Temple's bound by hand for the lowest S level of charges −2, −1, +7 with masses 3, 2, 27

Particles 1, 2 and 3 have charges −2, −1, +7 and masses 3, 2, 27, and move in continuous space. With ħ = 1,
H = p₁²/6 + p₂²/4 + p₃²/54 − 14/r₁ − 7/r₂ + 2/r₁₂,
where r₁ and r₂ are measured from particle 3 and p₃ = −p₁ − p₂.
The S sector has L = 0 and even parity. Its continuum starts at E∞ = −264.6, the 1s energy of the pair (1, 3), whose reduced mass is 2.7. Enclose its lowest level E₁ with a single exponential, relative to the binding energy B = E∞ − E₁.

Bounds are rounded outwards (lower ones down, upper ones up). Gaps and the final percentages come from the printed numbers.

Removing the recoil. Particle 3's kinetic energy and a share of particle 1's attraction form a hydrogenic problem, so p₃²/54 − 1.4/r₁ ≥ −27 × 1.4²/2. That leaves an atom with a fixed centre:
H ≥ H′ = p₁²/6 + p₂²/4 − 12.6/r₁ − 7/r₂ + 2/r₁₂ − 26.46

The next level. Removing the positive term 2/r₁₂ lowers the first levels to −313.6 (1s1s), −276.85 (1s2s) and −270.04… (1s3s). On 1s1s and 1s2s, r₁₂ has the matrix D ≈ [0.1160, −0.03819; −0.03819, 0.4309], and by Cauchy–Schwarz 1/r₁₂ is at least the operator that is D⁻¹ on them and 0 elsewhere (Bazley's projection). Adding 2D⁻¹ to their energies gives [−295.84, 1.57; 1.57, −272.07], with eigenvalues −295.94 and −271.97. 1s3s and the higher states stay put, so, rounding down, E₂ ≥ −272. With no level in between, (H − E₁)(H + 272) ≥ 0, which is Temple's E₁ ≥ ⟨H⟩ − σ²/(−272 − ⟨H⟩) for a state with ⟨H⟩ < −272 and variance σ².

An uncorrelated function. Take φ = exp(−37.8r₁ − 10.5r₂), with θᵢ the angle at particle i:
Hφ/φ ≈ −294.204 − 49/(36r₂) + 2/r₁₂ − 14.7 cos θ₃.
Here ⟨1/r₂⟩ = 10.5, ⟨1/r₁₂⟩ ≈ 9.6154 and ⟨cos θ₃⟩ = 0, so ⟨H⟩ ≈ −294.204 − 14.292 + 19.231 = −289.265, which rounds up to −289.26. Also ⟨1/r₁₂²⟩ ≈ 167.97, ⟨1/r₂²⟩ = 220.5, ⟨1/(r₂r₁₂)⟩ = 162729/1058, ⟨cos² θ₃⟩ = 1/3 and ⟨cos θ₃/r₁₂⟩ = 17010/12167. The covariances of 1/r₂, 1/r₁₂ and cos θ₃ are
[110.3, 52.85, 0; 52.85, 75.51, 1.398; 0, 1.398, 0.3333].
Weighted by the coefficients in Hφ/φ, the diagonal gives 204.3 + 302.0 + 72.0 and the cross terms −369.9, so σ² ≈ 208.4. Subtracting 208.4/17.26 gives −301.34 ≤ E₁ ≤ −289.26.

A correlated function. Take φ = exp(−37.8r₁ − 11r₂ + 0.35r₁₂):
Hφ/φ ≈ −297.1418 − 59/(54r₂) + 41/(24r₁₂) + 4.41 cos θ₁ + 1.925 cos θ₂ − 15.4 cos θ₃.
Here ⟨1/r₂⟩ ≈ 10.680, ⟨1/r₁₂⟩ ≈ 9.7026, ⟨cos θ₁⟩ ≈ 0.26594, ⟨cos θ₂⟩ ≈ 0.91387 and ⟨cos θ₃⟩ ≈ −0.0084618, so ⟨H⟩ ≈ −297.1418 − 11.6689 + 16.5753 + 1.1728 + 1.7592 + 0.1303 = −289.1731, which rounds up to −289.17. The covariances of 1/r₂, 1/r₁₂, cos θ₁, cos θ₂ and cos θ₃ are
[115, 53.8, 1.42, −1.06, 0.00984; 53.8, 76.2, −0.238, −0.816, 1.42; 1.42, −0.238, 0.313, −0.0216, −0.284; −1.06, −0.816, −0.0216, 0.0376, −0.0281; 0.00984, 1.42, −0.284, −0.0281, 0.333].
Weighted by the coefficients in Hφ/φ, the diagonal gives 137.3 + 222.4 + 6.1 + 0.1 + 79.0 and the cross terms −253.5, so σ² ≈ 191. Subtracting 191/17.17 gives −300.30 ≤ E₁ ≤ −289.17.

For scale, a separate calculation with 91 Hylleraas terms gives −289.4858 ≤ E₁ ≤ −289.4819, whose upper end gives B ≈ 24.9. These are several choices of exp(−αr₁ − βr₂ + γr₁₂), some tuned on a coarse grid:
choice | α, β, γ | E₁ ≤ | σ² | E₁ ≥ | gap/B
hydrogenic | 37.8, 13.0344…, 0 | −287.14 | 396.1 | −313.31 | 1.1
tuned for ⟨H⟩ at γ = 0 | 37.8, 10, 0 | −289.31 | 215 | −301.74 | 0.50
tuned for Temple at γ = 0 | 37.8, 10.5, 0 | −289.26 | 208.4 | −301.34 | 0.49
tuned for ⟨H⟩ | 37.8, 10, −0.1 | −289.31 | 223.2 | −302.21 | 0.52
tuned for Temple | 37.8, 11, 0.35 | −289.17 | 191 | −300.30 | 0.45
exact cusps | 37.8, 13.0344…, 2.4 | −287.75 | 697 | −332.1 | 1.8

One more term, ψ = (1 + t f) exp(−37.8r₁ − 11r₂ + 0.35r₁₂), with t chosen for the lower bound:
f | t | E₁ ≤ | σ² | E₁ ≥ | gap/B
r₁₂² | −1.8 | −288.98 | 164.1 | −298.65 | 0.39
r₁r₂ cos θ₃ | 5.4 | −289.30 | 132.4 | −296.96 | 0.31
r₂² | 14 | −287.78 | 149 | −297.23 | 0.38
The table leaves out f = r₁₂, (r₁ − r₂)², r₁r₂, r₁, r₂ and (r₁₂ − r₂), each of which removes under 3% of the lower bound's error. For f = r₁r₂ cos θ₃, in Lehmann's form, E₁ ≥ −272 + ‖(H + 272)ψ‖²/⟨ψ|H + 272|ψ⟩ ≈ −272 − (485.90 − 20.013t + 1.8510t²)/(17.173 + 0.051626t − 0.0051133t²), which at t = 5.4 is at least −296.96.

Measured from −289.4819, that function's upper bound is 0.73% of B higher and its lower bound 30% lower, against 97% without repulsion. Bazley's small matrix itself gives E₁ ≥ −296.0, which is 26% lower, and so beats every Temple bound from these one- and two-term functions.